Completing the square for a quadratic-plus-sextic potential in five dimensions

(a) A particle in five dimensions has H = −∇² + V with V = r⁶/4 + r² (ħ²/2m = 1). E₀ is its lowest energy with angular momentum ℓ = 2. Bound E₀ from below by factorizing H, and from above by a trial state.
(b) As in (a), with V = 4r⁶ + r².
(c) As in (a), with V = 9r⁶ + r².

Bounds are rounded outwards (lower ones down, upper ones up). Gaps, and the percentages by which bounds miss, come from the rounded numbers as printed.

(a) Writing ψ = r²Yf(r), with Y a spherical harmonic, makes f a radial function in 9 dimensions, with ∇²f = f″ + 8f′/r and weight r⁸.

For real W(r), integrating ‖f′ + Wf‖² by parts gives H = A†A + U, with A = d/dr + W and U = V + div W − W², where div W = W′ + 8W/r (it is enough to treat f that vanish near r = 0). As A†A ≥ 0, E₀ ≥ inf U, and a number lies under U if the difference can be written with no negative term.

With W = ar, U = r⁶/4 + (1 − a²)r² + 9a, and inf U is largest near a = 2.11. For W = 2r,
  div W = 18 and W² = 4r²
  U = r⁶/4 − 3r² + 18
  U − 14 = r⁶/4 − 3r² + 4 = (r² − 2)²(r²/4 + 1) ≥ 0
so E₀ ≥ 14.

Upper bound. The mean energy of any trial state is at least E₀. The state f = e^(−ar²/2) has ⟨rⁿ⁺²⟩/⟨rⁿ⟩ = (n + 9)/(2a), and kinetic energy 9a/2. So ⟨H⟩ = 9a/2 + 1287/(32a³) + 9/(2a), which has a minimum near a = 2.39, and a = 5/2 gives E₀ ≤ 45/4 + 1287/500 + 9/5 = 1953/125 < 15.63.

A more flexible state does better. Take f = (1 + r²)φ with φ = e^(−3r²/2), so that f′/φ = −3r³ − r. Averaging over the normalized φ², ⟨rⁿ⁺²⟩/⟨rⁿ⟩ = (n + 9)/6, so ⟨r²⟩ = 3/2, ⟨r⁴⟩ = 11/4, ⟨r⁶⟩ = 143/24, ⟨r⁸⟩ = 715/48 and ⟨r¹⁰⟩ = 12155/288. Then
  norm = ⟨r⁴ + 2r² + 1⟩ = 11/4 + 3 + 1 = 27/4
  kinetic = ⟨9r⁶ + 6r⁴ + r²⟩ = 429/8 + 33/2 + 3/2 = 573/8
  potential = ⟨r¹⁰/4 + r⁸/2 + 5r⁶/4 + 2r⁴ + r²⟩ = 12155/1152 + 715/96 + 715/96 + 11/2 + 3/2 = 37379/1152
and E₀ ≤ (573/8 + 37379/1152)/(27/4) = 119891/7776 < 15.42.

So 14.00 ≤ E₀ ≤ 15.42, a gap of 9.2% of the height above the bottom of the well. Numerically (uncertified) E₀ ≈ 15.369. On the same scale the lower bound misses it by 8.9%, and the upper bounds 15.63 and 15.42 by 1.7% and 0.33%. In the numerical state, ⟨A†A⟩ makes up 25% of E₀ − 14 and ⟨U − 14⟩ the other 75%.

(b) With W = ar, U = 4r⁶ + (1 − a²)r² + 9a, and inf U is largest near a = 4.01. For W = 4r,
  div W = 36 and W² = 16r²
  U = 4r⁶ − 15r² + 36
  U − 74/3 = 4r⁶ − 15r² + 34/3 = 4r²(r² − 1)² + 8(r² − 19/16)² + 5/96 ≥ 0
so E₀ ≥ 74/3 > 24.66.

Upper bound. The state f = e^(−ar²/2) has ⟨rⁿ⁺²⟩/⟨rⁿ⟩ = (n + 9)/(2a), and kinetic energy 9a/2. So ⟨H⟩ = 9a/2 + 1287/(2a³) + 9/(2a), which has a minimum near a = 4.61, and a = 5 gives E₀ ≤ 45/2 + 1287/250 + 9/10 = 7137/250 < 28.55.

A more flexible state does better. Take f = (1 + 4r²)φ with φ = e^(−3r²), so that f′/φ = 2r − 24r³. Averaging over the normalized φ², ⟨rⁿ⁺²⟩/⟨rⁿ⟩ = (n + 9)/12, so ⟨r²⟩ = 3/4, ⟨r⁴⟩ = 11/16, ⟨r⁶⟩ = 143/192, ⟨r⁸⟩ = 715/768 and ⟨r¹⁰⟩ = 12155/9216. Then
  norm = ⟨16r⁴ + 8r² + 1⟩ = 11 + 6 + 1 = 18
  kinetic = ⟨576r⁶ − 96r⁴ + 4r²⟩ = 429 − 66 + 3 = 366
  potential = ⟨64r¹⁰ + 32r⁸ + 20r⁶ + 8r⁴ + r²⟩ = 12155/144 + 715/24 + 715/48 + 11/2 + 3/4 = 9745/72
and E₀ ≤ (366 + 9745/72)/18 = 36097/1296 < 27.86.

So 24.66 ≤ E₀ ≤ 27.86, a gap of 12% of the height above the bottom of the well. Numerically (uncertified) E₀ ≈ 27.755. On the same scale the lower bound misses it by 11%, and the upper bounds 28.55 and 27.86 by 2.9% and 0.38%. In the numerical state, ⟨A†A⟩ makes up 18% of E₀ − 74/3 and ⟨U − 74/3⟩ the other 82%.

(c) With W = ar, U = 9r⁶ + (1 − a²)r² + 9a, and inf U is largest near a = 4.89. For W = 5r,
  div W = 45 and W² = 25r²
  U = 9r⁶ − 24r² + 45
  U − 239/8 = 9r⁶ − 24r² + 121/8 = 9r²(r² − 1)² + 18(r² − 11/12)² ≥ 0
so E₀ ≥ 239/8 > 29.87.

Upper bound. The state f = e^(−ar²/2) has ⟨rⁿ⁺²⟩/⟨rⁿ⟩ = (n + 9)/(2a), and kinetic energy 9a/2. So ⟨H⟩ = 9a/2 + 11583/(8a³) + 9/(2a), which has a minimum near a = 5.62, and a = 6 gives E₀ ≤ 27 + 429/64 + 3/4 = 2205/64 < 34.46.

A more flexible state does better. Take f = (1 + 5r²)φ with φ = e^(−15r²/4), so that f′/φ = 5r/2 − 75r³/2. Averaging over the normalized φ², ⟨rⁿ⁺²⟩/⟨rⁿ⟩ = (n + 9)/15, so ⟨r²⟩ = 3/5, ⟨r⁴⟩ = 11/25, ⟨r⁶⟩ = 143/375, ⟨r⁸⟩ = 143/375 and ⟨r¹⁰⟩ = 2431/5625. Then
  norm = ⟨25r⁴ + 10r² + 1⟩ = 11 + 6 + 1 = 18
  kinetic = ⟨5625r⁶/4 − 375r⁴/2 + 25r²/4⟩ = 2145/4 − 165/2 + 15/4 = 915/2
  potential = ⟨225r¹⁰ + 90r⁸ + 34r⁶ + 10r⁴ + r²⟩ = 2431/25 + 858/25 + 4862/375 + 22/5 + 3/5 = 56072/375
and E₀ ≤ (915/2 + 56072/375)/18 < 33.73.

So 29.87 ≤ E₀ ≤ 33.73, a gap of 11% of the height above the bottom of the well. Numerically (uncertified) E₀ ≈ 33.577. On the same scale the lower bound misses it by 11%, and the upper bounds 34.46 and 33.73 by 2.6% and 0.46%. In the numerical state, ⟨A†A⟩ makes up 16% of E₀ − 239/8 and ⟨U − 239/8⟩ the other 84%.